Spectral gap of a quantum graph with eleven vertices and 14 wires

The wires are AB, AC, AE, BE, BI, CD, CE, DG, DJ, EF, FG, FH, GH, HK of length 1. The Hamiltonian is −d²/dx², with ψ continuous and outgoing slopes that add up to zero at each vertex, so λ₁ = 0. Bound the gap λ₂. Does deleting a wire raise it or lower it?

Bounds are rounded outwards (lower ones down, upper ones up). Percentages and ratios come from the printed bounds.

Cutting BI, DJ or HK disconnects the graph, so rearrangement compares it only with an interval of the same length 14 (Nicaise): λ₂ ≥ π²/196 ≥ 0.0503.

From above, take ψ linear on each wire, with A = −6, B = −8, C = −3, D = 2, E = −4, F = 4, G = 6, H = 8, I = −10, J = 3, K = 10.

wire | ℓ | ∫ψ′² | ∫ψ | ∫ψ²
AB | 1 | 4 | −7 | 148/3
AC | 1 | 9 | −9/2 | 21
AE | 1 | 4 | −5 | 76/3
BE | 1 | 16 | −6 | 112/3
BI | 1 | 4 | −9 | 244/3
CD | 1 | 25 | −1/2 | 7/3
CE | 1 | 1 | −7/2 | 37/3
DG | 1 | 16 | 4 | 52/3
DJ | 1 | 1 | 5/2 | 19/3
EF | 1 | 64 | 0 | 16/3
FG | 1 | 4 | 5 | 76/3
FH | 1 | 16 | 6 | 112/3
GH | 1 | 4 | 7 | 148/3
HK | 1 | 4 | 9 | 244/3
all | 14 | 172 | −2 | 1354/3

With its mean removed, λ₂ ≤ 172/(1354/3 − (−2)²/14) = 903/2368 ≤ 0.3814.

On all such functions, ∫ψ′² − 0.36∫ψ² has the diagonal (2.64, 2.64, 2.64, 2.64, 3.52, 2.64, 2.64, 2.64, 0.88, 0.88, 0.88) and the off-diagonals −1.06 for ℓ = 1. Of its pivots 2.64, 2.21, 2.13, 2.11, 0.260, −1.68, 6.22, 3.22, 0.810, 0.411, 0.081, one is negative, so these functions' gap exceeds 0.36. The rest of a general ψ vanishes at the vertices, adds its energy without a cross term, and costs at least π². By Cauchy–Schwarz, 1/λ₂ ≤ 1/0.36 + 1/π², so λ₂ ≥ 0.3473. Dividing the wires into equal elements, the same two arguments give:

length | nodes | lower | upper | width/upper | time
1 | 11 | 0.365 | 0.380 | 3.9% | 1 ms
1/2 | 25 | 0.3675 | 0.3711 | 0.97% | 2 ms
1/4 | 53 | 0.36804 | 0.36891 | 0.24% | 4 ms
1/8 | 109 | 0.36816 | 0.36838 | 0.060% | 8 ms

On a wire of length ℓ, a solution of energy k² is fixed by its end values, which allows an exact count. The number of levels below k² is Σ⌊kℓ/π⌋ plus the number of negative Gaussian pivots of the vertex matrix with diagonal Σ cot kℓ and off-diagonals −1/sin kℓ.

Here every kℓ is below π, so only the pivots count.

k | pivots, A to K | count
0.60679 | 4.32, 3.61, 3.47, 3.44, 0.210, −10.3, 7.04, 4.60, 1.23, 0.619, 4.4×10⁻⁵ | 1
0.6068 | 4.32, 3.61, 3.47, 3.44, 0.210, −10.3, 7.04, 4.60, 1.23, 0.619, −5.3×10⁻⁵ | 2

The count alone gives 0.368194 ≤ λ₂ ≤ 0.368207, and its lower bound is 7.3 times the first one.

Deleting a wire removes both a connection and some length. The same count is repeated for each wire that lies on a loop.

deleted | trial ψ at its vertices | new λ₂ ≥ | new λ₂ ≤ | change of midpoint
EF | −4, 4 | 0.14171 | 0.14172 | −62%
CD | −3, 2 | 0.19037 | 0.19038 | −48%
BE | −8, −4 | 0.31235 | 0.31236 | −15%
DG | 2, 6 | 0.21814 | 0.21815 | −41%
FH | 4, 8 | 0.31174 | 0.31175 | −15%
AC | −6, −3 | 0.33257 | 0.33258 | −9.7%
AB | −6, −8 | 0.38527 | 0.38528 | +4.6%
AE | −6, −4 | 0.37073 | 0.37074 | +0.69%
FG | 4, 6 | 0.37005 | 0.37006 | +0.50%
GH | 6, 8 | 0.37198 | 0.37199 | +1.0%
CE | −3, −4 | 0.37223 | 0.37224 | +1.1%

Among these, the largest rise is 4.6%, for AB, and the largest fall is 62%, for EF.